Gap between bands 1 and 2 in the continuum model of graphene twisted by 1.1°, with a sublattice mass

Write wave vectors in the basis of two unit moiré reciprocal vectors, the second 60° anticlockwise of the first, so that G has integer entries and K = (1/3, 1/3). In one valley and in meV, layer 1 has 330 σ·p + 15 σz with p = k + G + K, and layer 2 has 330 σ·p − 30 σz with p = k + G − K. Tunnelling from 2 to 1 is T = Σ (60 + 110 σ·n) exp(iq·r), over q = (−1/3, −1/3), (2/3, −1/3), (−1/3, 2/3), where n is q's direction turned anticlockwise by 90°. Number the bands in order as …, −1, 1, …, continuing from the bare cones. Bound Δ = min E₂(k) − max E₁(k).

Bounds, including those on ‖W‖ and |k| below, are rounded outwards (lower ones down, upper ones up). Percentages and bounds on Δ come from the printed numbers.

T is 60 times one sum of three phases on its diagonal, and 110 times two others off it, and the three sums' squared sizes add up to 9. So W, which is all of H but the kinetic term, has ‖W‖ ≤ 3√(60² + 110²) + 30 ≤ 406.

H has no lowest level, so a truncated matrix A gives no bound by itself. In the window |E| < 150, and for |k| ≤ 0.578, an omitted wave keeps a margin d = 330(|G ± K| − 0.578) − 406 − 150. If every d is positive, the omitted block of H − E has an inverse between ±1/d, even while W is being switched on. So by the Schur complement, with N states kept, bands 1 and 2 lie between levels N/2 + 1 and N/2 + 2 of A − R and the same levels of A + R, where R = Σ W|p⟩⟨p|W/d over the omitted states. A bound counts only if it falls inside the window. Where a coarse search puts the edges:

states | least d | E₁ at Γ, in A | certified | E₂ at (0, 1/12), in A | certified
24 | 330(√(7/3) − 0.578) − 556 ≈ −243 | 6.95 | no bound | 64.50 | no bound
48 | 330(√(13/3) − 0.578) − 556 ≈ −60 | 6.75 | no bound | 63.22 | no bound
108 | 330(√(25/3) − 0.578) − 556 ≈ 206 | 6.764 | [6.753, 6.776] | 63.154 | [63.144, 63.164]

In A, E₁ is too high with 24 states, and E₂ is too high with 24 or 48 states. Threefold rotations leave 1/3 of the zone, a polygon with corners Γ = (0, 0), M′ = (1/2, −1/2), M = (0, 1/2), K′ = (2/3, −1/3) and K = (1/3, 1/3).

k | bare cones | E₁ | E₂
Γ | 191, 191 | [6.7, 6.8] | [65.3, 65.4]
M′ | 95, 95 | [4.5, 4.6] | [118.5, 118.7]
K | 0, 191 | [5.8, 6.1] | [120.9, 121.4]
K′ | 0, 191 | [2.7, 3.0] | [121.7, 122.2]

A is affine in k. On a triangle, the top Ritz value of A + R in the centre's states up to band 1 is convex, and so greatest at a corner. Six triangles give E₁ ≤ 34.0:

corners | top Ritz value there
Γ, M, (1/6, 1/6) | 28.8, 19.0, 9.2
Γ, (1/3, −1/6), K | 30.0, 17.0, 32.3
Γ, M′, (1/3, −1/6) | 29.0, 19.4, 7.6
(1/6, 1/6), M, K | 11.3, 11.6, 12.3
(1/3, −1/6), M′, K′ | 9.8, 11.5, 8.6
(1/3, −1/6), K′, K | 12.5, 17.6, 34.0

For E₂, add to A − R a large multiple of the projector on the centre's states up to band 1. By its rank, the least eigenvalue is still at most the level that bounds E₂. That is concave, and so least at a corner. Six triangles give E₂ ≥ 32.9:

corners | least eigenvalue there
Γ, M, (1/6, 1/6) | 33.8, 105.3, 82.8
Γ, (1/3, −1/6), K | 32.9, 68.4, 99.3
Γ, M′, (1/3, −1/6) | 33.8, 105.2, 83.2
(1/6, 1/6), M, K | 82.9, 109.8, 116.1
(1/3, −1/6), M′, K′ | 83.3, 109.9, 117.1
(1/3, −1/6), K′, K | 79.0, 105.8, 89.9

Conversely, E₁ ≥ 6.753 at Γ and E₂ ≤ 63.077 at about (0.005, 0.068), found by the bisection below, so Δ ≤ 56.324. The slack is the distance to that, as a share of its size. Now bisect the worst cell repeatedly, each half keeping its parent's bound if that is better.

triangles | max E₁ ≤ | min E₂ ≥ | Δ ≥ | slack | time
6 + 6 | 34.0 | 32.9 | −1.1 | 102% | 0.2 s
24 + 24 | 12.3 | 61.9 | 49.6 | 12% | 1.1 s
100 + 100 | 7.38 | 63.01 | 55.63 | 1.2% | 4.6 s
400 + 100 | 6.776 | 63.017 | 56.241 | 0.15% | 11 s

So 56.241 ≤ Δ ≤ 56.324 meV. Discarding the cells whose bounds rule them out puts the minimum within 0.088 of (0.005, 0.068), up to symmetry.